Bounds on the spin states of a ligand-bridged ring of ions of spin 1, 1/2 and 1/2, with a hole

The cluster has seven orbitals and nine electrons, with model parameters in eV:
- ion A: orbitals d₁ and d₂ at ε = −4.4; U = 4, J = 0.8
- ligands L, M and P: orbital p at ε = −3; U = 3
- ions B and C: orbital d₁ at ε = −2; U = 4
Each atom has Σ εᵢnᵢ + U Σ nᵢ↑nᵢ↓, plus Kanamori's (U − 5J/2)nᵢnⱼ − 2J Sᵢ·Sⱼ + J(c†ᵢ↑c†ᵢ↓cⱼ↓cⱼ↑ + h.c.) for each pair of its orbitals. The hopping −t Σσ (c†ᵢσ cⱼσ + h.c.) has t = 1.2 for A(d₁)–L(p), B(d₁)–L(p), B(d₁)–M(p), C(d₁)–M(p), C(d₁)–P(p) and A(d₁)–P(p); t = −0.5 for L(p)–M(p), M(p)–P(p) and P(p)–L(p).

E(S) is this finite model's lowest energy with total spin S, measured from −20.2 eV, the rounded minimum without hopping. Which spin is lowest, and how much of the Hilbert space does a proof need?

Bounds are rounded outwards (lower ones down, upper ones up, after a tiny safety margin that can shift even round values). Unless stated otherwise, differences and percentages come from the printed numbers.

Write n(s) for an atom with n electrons and spin s. The atomic multiplets used below are
- A: 1(1/2) at −4.4; 2(1) at −7.2; 2(0) at −5.6; 3(1/2) at −5.2
- L, M and P: 0(0) at 0; 1(1/2) at −3; 2(0) at −3
- B and C: 0(0) at 0; 1(1/2) at −2; 2(0) at 0

Sort the states of spin S into classes by the multiplet on each atom, merging classes that differ by a symmetry of the bond pattern. If a state's parts have lengths xₖ, then ⟨H⟩ ≥ Σ fₖxₖ² − 2Σ τₖₗxₖxₗ, where fₖ is class k's atomic energy and τₖₗ, for l < k, is the norm of the hopping between two classes. So this comparison matrix's lowest eigenvalue bounds E(S) from below. H also conserves the parity of the electron count in each of {A(d₁), L(p), B(d₁), M(p), C(d₁), P(p)} and A(d₂), so each parity sector can have its own matrix, and E(S) is at least the least of their bounds. Numerically a lowest state lies in (even, odd) for S = 1/2, 3/2 and 5/2. There the matrix has 66 classes for S = 1/2, 47 classes for S = 3/2 and nine classes for S = 5/2, of which the table lists the main ones. Hopping within a class lowers f by the amount shown.

class | A L B M C P | f | τ to earlier rows, S = 1/2 | τ to earlier rows, S = 3/2 | τ to earlier rows, S = 5/2 | x² at the bound, S = 3/2 | true weight
1 | 2(1) 2(0) 1(1/2) 1(1/2) 1(1/2) 2(0) | 0 | – | – | – | 0.094 | 0.159
2 | 2(1) 2(0) 1(1/2) 2(0) 1(1/2) 1(1/2) | 0 | 0.707 to 1, 0.500 within | 0.707 to 1, 0.500 within | 0.707 to 1, 0.500 within | 0.187 | 0.257
3 | 2(0) 2(0) 1(1/2) 2(0) 1(1/2) 1(1/2) | 1.6 | 0.500 within | 0.500 within | no such state | 0.015 | 0.009
4 | 2(1) 1(1/2) 2(0) 2(0) 1(1/2) 1(1/2) | 2 | 1.20 to 2 | 1.20 to 2 | 1.20 to 2 | 0.048 | 0.041
5 | 2(1) 2(0) 1(1/2) 1(1/2) 2(0) 1(1/2) | 2 | 1.70 to 1, 1.20 to 2, 0.500 to 4 | 1.70 to 1, 1.20 to 2, 0.500 to 4 | 1.70 to 1, 1.20 to 2, 0.500 to 4 | 0.095 | 0.090
6 | 2(1) 2(0) 1(1/2) 2(0) 0(0) 2(0) | 2 | 2.08 to 1, 1.70 to 2 | 2.08 to 1, 1.70 to 2 | no such state | 0.050 | 0.090
7 | 2(1) 2(0) 2(0) 1(1/2) 1(1/2) 1(1/2) | 2 | 1.20 to 2, 0.500 to 4, 0.500 to 5 | 1.20 to 2, 0.500 to 4, 0.500 to 5 | 1.20 to 2, 0.500 to 4, 0.500 to 5 | 0.055 | 0.039
8 | 3(1/2) 1(1/2) 1(1/2) 2(0) 1(1/2) 1(1/2) | 2 | 1.70 to 2, 1.47 to 3 | 1.70 to 2, 1.47 to 3 | 1.70 to 2 | 0.054 | 0.042
9 | 3(1/2) 2(0) 1(1/2) 1(1/2) 1(1/2) 1(1/2) | 2 | 1.70 to 1, 0.707 to 8, 0.500 within | 1.70 to 1, 0.707 to 8, 0.500 within | 1.70 to 1, 0.707 to 8, 0.500 within | 0.073 | 0.048
10 | 1(1/2) 2(0) 1(1/2) 2(0) 1(1/2) 2(0) | 2.8 | 2.08 to 2, 1.20 to 3 | 2.08 to 2, 1.20 to 3 | no such state | 0.022 | 0.027
11 | 2(1) 2(0) 0(0) 2(0) 2(0) 1(1/2) | 4 | 1.70 to 4, 1.70 to 5, 1.20 to 6 | 1.70 to 4, 1.70 to 5, 1.20 to 6 | no such state | 0.016 | 0.015
12 | 3(1/2) 1(1/2) 2(0) 1(1/2) 1(1/2) 1(1/2) | 4 | 1.20 to 5, 1.20 to 7, 1.70 to 8, 1.20 to 9 | 1.20 to 5, 1.20 to 7, 1.70 to 8, 1.20 to 9 | 1.20 to 5, 1.20 to 7, 1.70 to 8, 1.20 to 9 | 0.051 | 0.023
13 | 3(1/2) 2(0) 0(0) 2(0) 1(1/2) 1(1/2) | 4 | 1.20 to 6, 2.40 to 8, 1.70 to 9 | 1.20 to 6, 1.70 to 8, 1.70 to 9 | no such state | 0.015 | 0.015
14 | 2(1) 2(0) 2(0) 0(0) 1(1/2) 2(0) | 5 | 2.08 to 1, 0.707 to 5, 0.707 to 7 | 2.08 to 1, 0.707 to 5, 0.707 to 7 | no such state | 0.015 | 0.020
the rest | … | … | … | … | … | 0.210 | 0.125

With their entries unrounded, the whole matrices' lowest eigenvalues are at least −7.033, −6.564 and −3.492. Next, keep all states below a cut in f. Alone they give an upper bound. Keeping their coupling to the rest, whose own block is replaced by floors from its comparison matrix, gives a lower bound. For S = 3/2 the cuts keep 9, 61, 149 and 218 of 224 states. The last row is a verified diagonalization, and the others took 2.1 s in all.

method | E(1/2) | E(3/2) | E(5/2)
classes by charge alone | ≥ −7.512 | ≥ −7.006 | ≥ −3.511
classes by multiplet | ≥ −7.599 | ≥ −6.891 | ≥ −3.511
classes by multiplet and parity | ≥ −7.033 | ≥ −6.564 | ≥ −3.492
cut at 1 eV | [−7.033, −0.999] | [−6.564, −0.999] | [−2.869, −0.999]
cut at 3 eV | [−7.033, −3.579] | [−6.391, −3.758] | [−1.966, −1.857]
cut at 6 eV | [−5.353, −4.664] | [−5.259, −4.922] | [−1.966, −1.965]
cut at 10 eV | [−5.038, −5.031] | [−5.240, −5.239] | [−1.966, −1.965]
all states | [−5.0378, −5.0377] | [−5.2392, −5.2391] | [−1.9656, −1.9655]

For S = 3/2 the multiplet bound in the sector shown misses the last row's upper end by 1.3249 eV, or 25% of |E(3/2)|, which measures the gain from hopping. Making the true state's couplings between classes all negative accounts for 5% of the unrounded slack; that part is interference around loops of classes. Finer classes needn't help: for S = 1/2, splitting the charge classes by multiplet lowers the bound. The ground state is a quartet, and the doublet is 201.3 to 201.5 meV higher. Given its upper bound, the rows down to the cut at 10 eV already exclude the other spins shown. Comparing the bounds by multiplet and parity with each other would wrongly favour S = 1/2.

With every hopping scaled, the bound by multiplet and parity and a numerical eigenvector give these brackets.

factor | E(1/2) | E(3/2) | E(5/2) | width/|E(3/2)|
0.25 | [−0.805, −0.649] | [−0.800, −0.686] | [−0.500, −0.333] | 17%
0.5 | [−2.471, −1.867] | [−2.393, −1.970] | [−1.357, −0.799] | 21%
1.5 | [−12.118, −8.602] | [−11.151, −8.850] | [−5.807, −3.498] | 26%
2 | [−17.361, −12.514] | [−15.868, −12.593] | [−8.180, −5.130] | 26%